Two strictly correlated electrons in a double dot

In continuous three-dimensional space, the density ρ is a sum of normalized Gaussians ∝ exp(−a|r − R|²) with centres R on the z axis: weight 1 with a = 1 at z = 0 and weight 1 with a = 1 at z = 4. At distance d the two electrons repel with 1/d. V is the least mean repulsion of any plan, a joint distribution of their positions with density ρ.

Bounds on V are rounded outwards (lower ones down, upper ones up). Percentages come from the printed numbers.

Let s be the distance from the z axis. Each electron has ⟨z⟩ = 2, a variance of 4.50 in z, and ⟨s²⟩ = 1.00. The mean d² is at most 4(4.50 + 1.00), which would need a fixed centre of mass. As 1/d is falling and convex in d², V ≥ 0.2132, which misses by 4.3% of V (in percentages, the best upper bound below stands for V). Independent electrons would repel by 0.524 (uncertified).

Putting them on opposite sides of the axis keeps ρ and maximizes d² = (z − z′)² + (s + s′)², which leaves a transport problem in the half-plane of (z, s). On a mesh, a plan that pairs cells gives an upper bound. A bilinear Kantorovich potential with u(r) + u(r′) ≤ 1/d everywhere gives V ≥ ∫ρu. Both allow for the curvature of 1/d, at most 2/d³, inside the cells, and for the density beyond the mesh.
cells | V ≥ | V ≤ | gap/V | time
18×6 | 0.2104 | 0.2243 | 6.2% | 0.2 s
30×10 | 0.2198 | 0.2234 | 1.6% | 0.4 s
48×16 | 0.22199 | 0.22298 | 0.44% | 2 s
72×24 | 0.22247 | 0.22285 | 0.17% | 15 s
108×36 | 0.222627 | 0.222796 | 0.076% | 140 s

Moving the dots, with their shapes fixed (72×24 cells):
centres | V ≥ | V ≤
0, 1 | 0.4099 | 0.4114
0, 2 | 0.3405 | 0.3415
0, 6 | 0.1578 | 0.1581

The rest is uncertified, from the finest mesh. For an electron at a given z, the table has the density per unit length, the mean number to its left, its partner's mean position and distance, u on and off the axis, and half the Hartree potential on the axis, which an independent partner would give. Only the potentials' slopes are comparable.
z | per length | number to the left | partner's z | distance | u, s = 0 | u, s = 0.9 | ½v_H
−1 | 0.21 | 0.08 | 3.3 | 4.5 | 0.075 | 0.068 | 0.52
−0.5 | 0.44 | 0.24 | 3.7 | 4.5 | 0.099 | 0.091 | 0.63
0 | 0.56 | 0.50 | 4.1 | 4.5 | 0.123 | 0.114 | 0.69
0.5 | 0.44 | 0.76 | 4.4 | 4.5 | 0.147 | 0.136 | 0.66
1 | 0.21 | 0.92 | 4.6 | 4.4 | 0.171 | 0.158 | 0.59
1.5 | 0.06 | 0.98 | 4.7 | 4.4 | 0.194 | 0.178 | 0.52
2 | 0.02 | 1.00 | 2.0 | 4.4 | 0.215 | 0.194 | 0.50
2.5 | 0.06 | 1.02 | −0.7 | 4.4 | 0.194 | 0.178 | 0.52
3 | 0.21 | 1.08 | −0.6 | 4.4 | 0.170 | 0.158 | 0.59
3.5 | 0.44 | 1.24 | −0.4 | 4.5 | 0.147 | 0.136 | 0.66
4 | 0.56 | 1.50 | −0.1 | 4.5 | 0.123 | 0.114 | 0.69
4.5 | 0.44 | 1.76 | 0.3 | 4.5 | 0.099 | 0.091 | 0.63
5 | 0.21 | 1.92 | 0.7 | 4.5 | 0.075 | 0.068 | 0.52

The plan has a correlation coefficient of −0.82 along the axis and −0.92 across it. Its mean d² is 20.1854, against the limit of 22.0, and d has mean 4.49167 and spread 0.10. With 1.00 electrons below z = 2, both lie on one side of it with probability 8×10⁻⁵; the least possible is 0, and independence gives 0.50.